Grand potential of free fermions on a two-dimensional net with coordination 4, 5 and 6 at T = 1/4

The infinite net has sites A to E in each cell (r₁,r₂). The bonds are A–A(0,1), A–B, A–D, A–D(0,−1), B–B(0,1), B–C(−1,0), C–C(0,1), C–E, C–E(0,−1), D–D(0,1), D–E, D–E(0,−1) and their translates, where a bare letter means cell 0. Spinless fermions hop with the one-particle matrix h, whose elements are −1 on every bond, at zero chemical potential. With Boltzmann's constant 1, bound W = −T ln 2 − Ω, where Ω is the grand potential per site.

Bounds are rounded outwards (lower ones down, upper ones up), and the gaps between them come from the printed numbers.

Over h's eigenvalues ε, Ω = ⟨ε⟩/2 − T⟨ln 2cosh(ε/2T)⟩. So W is the mean of g(x) = (1/4) ln cosh(2√x) over the spectrum of x = h². As a sum of T ln(1 + x/ν²) over Matsubara frequencies ν, g has derivatives of alternating sign. The absolute entries of h map the site weights (5, 3, 4, 6, 4) to (25, 15, 19, 30, 20), at most 5 times as much, so x ≤ 25.

Summing the squares in a row of hᵏ gives the diagonal of h²ᵏ.
At A, h²: 5×1² = 5; h⁴: 5² + 7×2² + 7×1² = 60; h⁶: 2×13² + 2×12² + 10² + 6² + 2×5² + 3×4² + 10×3² + 2×2² + 8×1² = 966.
At B, h²: 4×1² = 4; h⁴: 4² + 4×2² + 6×1² = 38; h⁶: 2×10² + 2×9² + 8×3² + 6×2² + 10×1² = 468.
At C, h²: 5×1² = 5; h⁴: 5² + 3×2² + 11×1² = 48; h⁶: 3×10² + 2×9² + 4×4² + 8×3² + 4×2² + 10×1² = 624.
At D, h²: 6×1² = 6; h⁴: 6² + 7×2² + 10×1² = 74; h⁶: 4×13² + 2×11² + 10² + 4×5² + 5×4² + 6×3² + 3×2² + 8×1² = 1272.
At E, h²: 4×1² = 4; h⁴: 4² + 3×2² + 12×1² = 40; h⁶: 2×11² + 2×9² + 8×4² + 2×3² + 9×2² + 8×1² = 594.

For k = 0, 1, …, the moments mₖ = ⟨xᵏ⟩ begin 1, 24/5, 52, 3924/5, 14188, 1412354/5, 29649092/5, 128391314. The means of (25 − x)xᵏ begin 101/5, 68, 2576/5, 5432, 361146/5, 5659758/5.

A Gauss, Radau or Lobatto rule replaces the spectrum by a few weighted nodes with the same moments up to order K, fixing none, one or both ends of x's range as nodes. The others are the roots of a polynomial that is orthogonal under the weight which vanishes at those ends. The rule integrates a Hermite interpolant of g, whose remainder has one sign, so rules with a node at 0 give lower bounds and the others upper bounds.
K = 1: Lobatto gives (101/125) g(0) + (24/125) g(25), so W ≥ 0.446.
   Gauss gives g(24/5), so W ≤ 0.923.
K = 2: Radau gives (181/325) g(0) + (144/325) g(65/6), so W ≥ 0.652.
   Radau gives 0.9337 g(340/101) + 0.06627 g(25) ≈ 0.6949 + 0.1542, so W ≤ 0.850.
K = 3: Lobatto gives 0.4490 g(0) + 0.5151 g(644/85) + 0.03589 g(25) ≈ 0 + 0.6197 + 0.0835, so W ≥ 0.703.
   Gauss, from the roots of 181x² − 3345x + 6644, gives 0.8182 g(2.263) + 0.1818 g(16.22) ≈ 0.474 + 0.335, so W ≤ 0.809.
K = 4: Radau, from the roots of 1661x² − 42645x + 190414, gives 0.3786 g(0) + 0.5350 g(5.755) + 0.08640 g(19.92) ≈ 0 + 0.5490 + 0.1778, so W ≥ 0.726.
   Radau, from the roots of 2008x² − 25935x + 36092, gives 0.7051 g(1.587) + 0.269932 g(11.3293) + 0.02493 g(25) ≈ 0.323 + 0.408 + 0.058, so W ≤ 0.789.
K = 5: Lobatto, from the roots of 324828x² − 6603185x + 24080812, gives 0.34013 g(0) + 0.52175 g(4.7627) + 0.12061 g(15.566) + 0.017509 g(25) ≈ 0 + 0.4789 + 0.2170 + 0.0407, so W ≥ 0.736.
   Gauss, from the roots of 144180x³ − 4441283x² + 30196155x − 27147292, gives 0.5906 g(1.058) + 0.3502 g(8.297) + 0.05919 g(21.45) ≈ 0.204 + 0.444 + 0.127, so W ≤ 0.775.

Gaps are relative to the last row's midpoint, W ≈ 0.754, and some odd K are skipped.
K | W ≥ | W ≤ | gap/W
6 | 0.744 | 0.768 | 3.2%
7 | 0.747 | 0.762 | 2.0%
8 | 0.7495 | 0.7594 | 1.3%
10 | 0.7524 | 0.7568 | 0.58%
12 | 0.7534 | 0.7555 | 0.28%
14 | 0.75396 | 0.75489 | 0.12%
16 | 0.75421 | 0.75465 | 0.058%
18 | 0.75433 | 0.75454 | 0.028%
20 | 0.75438 | 0.75449 | 0.015%
These rules and 20 exact moments took 0.3 s. The high-temperature series begins 12/5 − 52/3 + 6976/25 − 1929568/315 ≈ −5862, with growing terms. At K = 8, knowing only x ≤ 50 gives W ≤ 0.7610, and having no ceiling W ≤ 0.7620, which multiply the gap by 1.2 and 1.3.

Now reverse the hopping's sign on the A–D(0,−1) and B–C(−1,0) bonds.
At A, h²: 5×1² = 5; h⁴: 5² + 6×2² + 7×1² = 56; h⁶: 2×12² + 2×11² + 10² + 6² + 10×3² + 2×2² + 10×1² = 774.
At B, h²: 4×1² = 4; h⁴: 4² + 4×2² + 6×1² = 38; h⁶: 2×10² + 2×9² + 8×3² + 5×2² + 10×1² = 464.
At C, h²: 5×1² = 5; h⁴: 5² + 3×2² + 11×1² = 48; h⁶: 3×10² + 2×9² + 4×4² + 6×3² + 4×2² + 12×1² = 608.
At D, h²: 6×1² = 6; h⁴: 6² + 5×2² + 10×1² = 66; h⁶: 2×13² + 2×11² + 2×9² + 3×4² + 8×3² + 6×2² + 10×1² = 896.
At E, h²: 4×1² = 4; h⁴: 4² + 2×2² + 12×1² = 36; h⁶: 4×9² + 3×4² + 2×3² + 10×2² + 8×1² = 438.
The moments become 1, 24/5, 244/5, 636, 46844/5, 736154/5, …, first differing at m₂. With the same K for both models, it takes K = 10 to prove that this lowers Ω, by W ≥ 0.7582 against the old bound, W ≤ 0.7568.